A bulk donor with Weyl spin–orbit coupling

In effective atomic units, H = ½p² + 0.4σ·p − 1/r, with Pauli matrices σ. Enclose E, the lowest level with total angular momentum J = 5/2, in the 3D continuum.

Bounds are rounded outwards (lower ones down, upper ones up), and each ε up to which W ≥ 0 is proved is rounded down. Gaps and percentages come from the printed numbers.

Without the attraction, H₀ has the lowest band ½p² − √((0.4p_x)² + (0.4p_y)² + (0.4p_z)²). Its minimum is at |p| = 0.4, where the energy is E₀ = −0.4²/2 = −0.08.

Absorbing the coupling into a matrix gauge field costs at most (0.16 + 0.16 + 0.16)/2, so the diamagnetic inequality gives E ≥ −0.5 − 0.24 = −0.74. Giving 0.225p² to the attraction puts its lowest level in this sector, n = 3, at −(1/18)/0.45. Then the band of H₀ − 0.225p² starts at −0.4²/1.1 = −8/55. Together, E ≥ −0.2690. From above, the trial function r² e^(−λr) with nℓ = 3d has ⟨H⟩ = 0.5λ² − (1/3)λ, and λ = 0.33 gives E ≤ −0.0555.

To prove E ≥ ε, show that H − ε has no negative eigenvalue. For a share t of the kinetic energy, write H − ε = [t(p² + λ²)/2 − 1/r] + W. The bracket is diagonal in the Sturmians, which are Coulomb functions with the common exponent λ and ⟨1/r⟩ = 1, here times i^ℓ. Its entries are tλn − 1, with n = radial nodes + ℓ + 1, so only the first few are negative. If W ≥ 0, then W ≥ WP(PWP)⁻¹PW for any projector P (Aronszajn), and with P on a few Sturmians that leaves a finite matrix. For one function φ, with w = ⟨s, Wφ⟩ on each Sturmian s, the determinant changes sign, so that one negative eigenvalue is lifted, if ⟨φ, Wφ⟩ + Σw²/(tλn − 1) < 0. Sturmians left out of a table have w = 0.

Take t = 0.416, λ = 0.7 and ε = −0.24. Then the band of H₀ − 0.208p² starts at −0.4²/1.168 = −10/73. That is at least ε + tλ²/2 = −0.13808, so W ≥ 0. For the single Sturmian φ with nℓ = 3d,
  Wφ = [1.2264/r − 0.005 + 0.4σ·p]φ.
The table has each operator's element between s and φ at λ = 1. By scaling, w is their sum with the weights −0.005/0.7 ≈ −0.0071429 and 0.4, plus 1.2264 for s = φ.
s (nℓ) | overlap | σ·p | w | tλn − 1 | w²/(tλn − 1)
3d | 3 | 0 | 1.2050 | −0.1264 | −11.488
4d | −√6/2 | 0 | 0.0087482 | 0.1648 | 4.64e-4
4f | 0 | −√42/2 | −1.2961 | 0.1648 | 10.193
The last column and ⟨φ, Wφ⟩ = 1.2050 add up to −0.090 < 0. That lifts the bracket's only negative entry, so E ≥ −0.24.

A mixture φ = Σ c·s does better, at t = 0.39, λ = 0.7 and ε = −0.229. Then the band of H₀ − 0.195p² starts at −0.4²/1.22 = −8/61. That covers ε + tλ²/2 = −0.13345. With ⟨X⟩ for ⟨s, Xφ⟩ at λ = 0.7,
  w = ⟨s, Wφ⟩ = 0.427·n·c − 0.016⟨1⟩ + 0.4⟨σ·p⟩.
s (nℓ) | c | ⟨1⟩ | ⟨σ·p⟩ | w | tλn − 1 | w²/(tλn − 1)
3d | 20 | 87.4639 | −48.6056 | 4.7783 | −0.181 | −126.14
4d | −1 | −38.034 | 3.7417 | 0.39722 | 0.092 | 1.7150
4f | 15 | 87.7346 | −65.5145 | −1.9896 | 0.092 | 43.027
5d | −1 | −4.47024 | 10.6066 | 2.1792 | 0.365 | 13.011
5f | −1 | −37.4474 | 3.74166 | −0.039178 | 0.365 | 0.00421
6d | 0 | 3.49927 | −1.22474 | −0.54588 | 0.638 | 0.467
6f | 0 | 3.0305 | 4.2426 | 1.6486 | 0.638 | 4.2600
Here Σ cw = 63.18 and the last column sums to −63.66. Their total is negative, so E ≥ −0.229.

Now P takes all Sturmians with n ≤ N. The upper bound is Rayleigh–Ritz's in the same shells, with its own λ, and both are checked in interval arithmetic.
N | functions | λ | t | lower | upper | gap/binding | seconds, given λ
3 | 1 | 0.7 | 0.416 | −0.239 | −0.05 | 1.3 | 0.008
4 | 3 | 0.7 | 0.399 | −0.2310 | −0.2230 | 0.054 | 0.009
5 | 5 | 0.7 | 0.393 | −0.22826 | −0.2262 | 0.014 | 0.009
7 | 9 | 0.7 | 0.391 | −0.227638 | −0.227575 | 4.3e-4 | 0.009
9 | 13 | 0.7 | 0.391 | −0.22761832 | −0.2276166 | 1.2e-5 | 0.009
12 | 19 | 0.7 | 0.39 | −0.2276178242 | −0.2276178189 | 3.6e-8 | 0.007
The binding energy obeys 0.1476178189 ≤ E₀ − E ≤ 0.1476178242, and relative gaps use its lower end. The earlier lower bounds fall short of the best upper one by 347% (diamagnetic inequality), 28% (shared kinetic energy), 8.4% (one-function projection) and 0.94% (mixture).

Perturbation theory from −1/18 adds −0.56 (ℓ = 3) at second order. Its total, −0.616, is below the best lower bound by 263% of the binding energy.

At N = 9 and λ = 0.7, a small t leaves more Sturmians with tλn < 1, and a large t makes W ≥ 0 fail sooner:
t | 1/(tλ) | W ≥ 0 is proved up to ε = | lower
0.04 | 35.7 | −0.0932 | none found
0.1 | 14.3 | −0.1134 | none found
0.2 | 7.14 | −0.1490 | −0.2276274
0.391 | 3.65 | −0.2272 | −0.22761832
0.69 | 2.07 | −0.4272 | −0.428

The best Ritz function's moments (uncertified), with the first trial's in brackets, are ⟨1/r⟩ ≈ 0.197 (0.110), ⟨r⟩ ≈ 5.70 (10.6) and ⟨σ·p⟩ ≈ −0.646 (0). The weights of ℓ = 2 and 3 are 0.5512 and 0.4488.

Varying a factor on the coupling:
factor | E₀ | binding at least | at most
0.3 | −0.0072 | 0.07770 | 0.07771
0.7 | −0.0392 | 0.11782 | 0.11784
1 | −0.08 | 0.14761 | 0.14762
1.4 | −0.1568 | 0.18644 | 0.18645

The sector's lowest level of H + gσ·p is concave in g, and its slope is the mean ⟨σ·p⟩. So the chords between lower bounds at ±g and E ≤ −0.2276178189 enclose that mean.
g | lower at g | lower at −g | mean ≥ | ≤
0.1 | −0.2970029400 | −0.1678341138 | −0.694 | −0.597
0.01 | −0.2341245230 | −0.2212070945 | −0.6507 | −0.6410
0.001 | −0.2282641757 | −0.2269724324 | −0.64636 | −0.64538